Bounds on the lowest ²Eu and ⁴A₂g levels of three electrons on five charges 2/3 (centred square, R = 2.5 bohr)

Three electrons move in the continuum around fixed point charges: X(2), X(3), X(4) and X(5) go round a square, at a distance R from X(1) at its centre, where R = 2.5. In atomic units Ĥ = h₁ + h₂ + h₃ + 1/r₁₂ + 1/r₁₃ + 1/r₂₃, with h = −∇²/2 − (2/3)/r_X(1) − (2/3)/r_X(2) − (2/3)/r_X(3) − (2/3)/r_X(4) − (2/3)/r_X(5). Energies omit the Coulomb energy among the centres, 4·(4/9)/2.5 + 4·(4/9)/3.536 + 2·(4/9)/5 ≈ 1.392. The point group is D4h, with X(1) at (0, 0, 0) and X(2) at (2.50, 0, 0) and the others placed by symmetry. In each of the sectors ²Eu (transforming like x) and ⁴A₂g (transforming like xy(x² − y²)), the levels are E₀ ≤ E₁ ≤ …, with each multiplet counted once. Enclose E₀.

Bounds are rounded outwards (lower ones and ρ down, upper ones up). Percentage gaps come from the printed numbers.

The simplest bound unites the centres. With the hydrogen-like g_A = −∇²/2 − (10/3)/r_A, h = (1/5)g_X(1) + (1/5)g_X(2) + (1/5)g_X(3) + (1/5)g_X(4) + (1/5)g_X(5), so dropping the repulsion and filling each g's shells gives at least −12.5 for doublets (1s² 2s) and −25/3 for quartets (1s 2s 2p). The states of h below −0.268 are counted by the eigenvalues above 1 of its Birman–Schwinger kernel. Expanding that in 1425 Sturmians, with a bound on the rest, shows that eigenvalue number 29 is at most 0.969, so there are only 28: 5×a₁g + 5×eu + 2×b₁g + 3×a₂u + 2×b₂g + 2×eg + b₂u + b₁u. Gaussian orbitals |i⟩ approximate those, and 2×eu + 2×a₁g + b₂g + eg more allow for correlation. Bounds on their residuals prove h ≥ Σ eᵢ|i⟩⟨i| − 0.268(1 − P), where P projects on all 37. These are the main ones used below, with their radius about the centre of charge, their mean inverse distance from each kind of centre (which shows where they sit) and their e:

orbital | √⟨r²⟩ | ⟨1/r_X(1)⟩ | ⟨1/r_X(2)⟩ | e
1a₁g | 1.96 | 0.78 | 0.41 | −1.2645
1eu | 2.84 | 0.42 | 0.42 | −0.9389
1b₁g | 3.31 | 0.35 | 0.42 | −0.7340
1a₂u | 3.12 | 0.40 | 0.30 | −0.7273
2a₁g | 3.5 | 0.55 | 0.34 | −0.7007
1eg | 4.3 | 0.28 | 0.25 | −0.5082
2eu | 5.6 | 0.24 | 0.22 | −0.4599
3eu | 5.0 | 0.24 | 0.25 | −0.3890

Without repulsion a configuration has its bare energy, the sum of its e. Bazley's projection restores part of the repulsion: by Cauchy–Schwarz, 1/r₁₂ is at least the operator that is (Q r₁₂ Q)⁻¹ on a set Q of orbital pairs and 0 elsewhere. One use of it is to split Ĥ into pairs, as half the sum of hᵢ + hⱼ + 2/rᵢⱼ. Each term is then above −1.653 (³Eu) as a triplet and −1.772 (¹A₁g) as a singlet. That gives (3/4)(−1.653 − 1.772) ≥ −2.569 for doublets, which have on average 3/2 pairs of each kind, and (3/2)(−1.653) ≥ −2.480 for quartets, whose three pairs are all triplets. With the three projected repulsions kept together, a state with an electron outside P is only known to lie above the other two electrons' bound plus that electron's −0.268. That is a ceiling on the bounds, at −2.104 − 0.268 = −2.372 for doublets and −1.912 − 0.268 = −2.180 for quartets. With all pairs in Q, the sectors with the lowest bounds are:

sector | lowest configuration | bare | configurations | E₀ ≥
²Eu | (1a₁g)² 1eu | −1.2645 − 1.2645 − 0.9389 = −3.4679 | 2250 | −2.448
²B₁g | (1a₁g)² 1b₁g | −1.2645 − 1.2645 − 0.7340 = −3.2630 | 1094 | ceiling
²A₂u | (1a₁g)² 1a₂u | −1.2645 − 1.2645 − 0.7273 = −3.2563 | 1064 | ceiling
²A₁g | (1a₁g)² 2a₁g | −1.2645 − 1.2645 − 0.7007 = −3.2297 | 1216 | ceiling
²A₂g | 1a₁g (1eu)² | −1.2645 − 0.9389 − 0.9389 = −3.1423 | 1034 | ceiling
⁴A₂g | 1a₁g (1eu)² | −1.2645 − 0.9389 − 0.9389 = −3.1423 | 527 | −2.308
⁴Eu | 1a₁g 1eu 1b₁g | −1.2645 − 0.9389 − 0.7340 = −2.9374 | 999 | ceiling
⁴Eg | 1a₁g 1eu 1a₂u | −1.2645 − 0.9389 − 0.7273 = −2.9307 | 931 | ceiling
⁴B₂u | 1a₁g 1b₁g 1a₂u | −1.2645 − 0.7340 − 0.7273 = −2.7258 | 458 | ceiling
⁴A₂u | 1a₁g 1eu 1eg | −1.2645 − 0.9389 − 0.5082 = −2.7116 | 483 | ceiling

The next bare energies in ²Eu are (1a₁g)² 2eu at −2.9889, 1a₁g 1eu 1b₁g at −2.9374 and (1a₁g)² 3eu at −2.9180. The next bare energies in ⁴A₂g are 1a₁g 1eu 2eu at −2.6633, 1a₁g 1eu 3eu at −2.5924 and (1eu)² 2a₁g at −2.5785. With Q limited to pairs of the lowest orbitals (35 s in all), the ceiling and the first two levels' bounds are:

orbitals | ²Eu ceiling | E₀ ≥ | E₁ ≥ | ⁴A₂g ceiling | E₀ ≥ | E₁ ≥
3 | −2.393 | −2.664 | −2.631 | −2.267 | −2.559 | −2.390
4 | −2.393 | −2.629 | −2.585 | −2.260 | −2.388 | −2.326
5 | −2.391 | −2.629 | −2.583 | −2.234 | −2.388 | −2.326
7 | −2.382 | −2.574 | −2.503 | −2.189 | −2.381 | −2.318
12 | −2.380 | −2.501 | −2.462 | −2.186 | −2.318 | −2.307
17 | −2.378 | −2.460 | −2.438 | −2.185 | −2.316 | −2.245
28 | −2.377 | −2.457 | ceiling | −2.184 | −2.314 | ceiling
32 | −2.375 | −2.454 | ceiling | −2.183 | −2.311 | ceiling
37 | −2.372 | −2.448 | ceiling | −2.180 | −2.308 | ceiling

For a normalized ψ of K symmetrized correlated Gaussians, λ = ⟨Ĥ⟩ is an upper bound and r = (Ĥ − λ)ψ is the residual. If λ < ρ ≤ E₁, then (Ĥ − E₀)(Ĥ − ρ) ≥ 0, which gives Temple's E₀ ≥ λ − ‖r‖²/(ρ − λ). Even with half its kinetic energy, h is certified to stay above −1.56. So with T the electrons' kinetic energy and any s > 0, Ĥ + c ≥ (T + s)/2 for c = 4.68 + s/2. Dividing the product by Ĥ + c discounts the residual's short wavelengths, and gives the weighted bound E₀ ≥ λ − μ(ρ + c)/(ρ − λ) for a certified μ ≥ 2⟨r|(T + s)⁻¹|r⟩. Both norms are rounded up far enough to cover the rounding of λ.

²Eu has ρ = −2.372, s = 1 and c = 5.18:

K | λ | ‖r‖² | μ | Temple's bound | weighted bound | seconds
2 | −2.362 | 0.327 | 0.104 | no bound | no bound | 0.2
4 | −2.391 | 0.271 | 0.0608 | −16.7 | −11.377 | 0.4
8 | −2.416 | 0.207 | 0.0270 | −7.13 | −4.140 | 1
16 | −2.425 | 0.141 | 0.0126 | −5.09 | −3.093 | 2.9
32 | −2.430 | 0.0955 | 0.00496 | −4.08 | −2.671 | 10
64 | −2.4323 | 0.0560 | 0.00181 | −3.361 | −2.5166 | 30
128 | −2.4329 | 0.0322 | 0.000560 | −2.962 | −2.4588 | 130

In the last row ρ − λ = 0.0609, so the weighted bound subtracts 0.000560·2.808/0.0609 ≤ 0.0259.

⁴A₂g has ρ = −2.18, s = 1 and c = 5.18:

K | λ | ‖r‖² | μ | Temple's bound | weighted bound | seconds
1 | −2.232 | 0.296 | 0.0948 | −7.93 | −7.702 | 0.1
2 | −2.271 | 0.239 | 0.0447 | −4.90 | −3.745 | 0.3
4 | −2.288 | 0.168 | 0.0207 | −3.85 | −2.863 | 0.7
8 | −2.295 | 0.128 | 0.0103 | −3.41 | −2.564 | 1.9
16 | −2.2997 | 0.0753 | 0.00303 | −2.929 | −2.3757 | 6.4
32 | −2.3008 | 0.0479 | 0.000960 | −2.698 | −2.3247 | 19
64 | −2.30116 | 0.0232 | 0.000220 | −2.493 | −2.30661 | 77

In the last row ρ − λ = 0.12116, so the weighted bound subtracts 0.000220·3/0.12116 ≤ 0.00545.

Here are the lower bounds together. In brackets is each one's gap to the best upper bound, relative to the ionization energy (the ion's ground energy, from a separate trial function, less this level's upper bound: −2.094 + 2.432 = 0.338 for ²Eu) and the mean electron repulsion (0.764 for ⁴A₂g).

method | ²Eu | ⁴A₂g
united centres | −12.5 (2978%) | −8.334 (790%)
bare | −3.4679 (306%) | −3.1423 (110%)
pairs | −2.569 (40%) | −2.480 (23%)
Bazley, 37 orbitals | −2.448 (4.5%) | −2.308 (0.90%)
Temple | −2.962 (157%) | −2.493 (25%)
weighted | −2.4588 (7.7%) | −2.30661 (0.71%)
E₀ ∈ | [−2.448, −2.4329] | [−2.30661, −2.30116]

⁴A₂g − ²Eu is in [0.12629, 0.14684], and the first row whose bound on ⁴A₂g proves that order is "Bazley, 37 orbitals". Adding at most 1.392 for the centres puts ²Eu below −1.040, at least 0.373 below separated centres with one 1s electron on a charge 2/3, one 1s electron on another charge 2/3 and one 1s electron on another charge 2/3 (−2/9 − 2/9 − 2/9 = −2/3), which is not the only way to break up. Adding at most 1.392 for the centres puts ⁴A₂g below −0.909, at least 0.242 below separated centres with one 1s electron on a charge 2/3, one 1s electron on another charge 2/3 and one 1s electron on another charge 2/3. The lowest doublet is ²Eu, as the same methods give at least −2.372 in every other sector. The lowest quartet is ⁴A₂g, as the same methods give at least −2.180 in every other sector. The last trial functions have these means, which are not bounds (Σ runs over the electrons or their pairs, and equivalent centres are averaged):

state | kinetic energy | r₁₂ | Σ1/rᵢⱼ | Σ1/r_X(1) | Σ1/r_X(2)
²Eu | 0.849 | 4.10 | 0.880 | 1.559 | 1.171
⁴A₂g | 0.992 | 4.43 | 0.764 | 1.374 | 1.178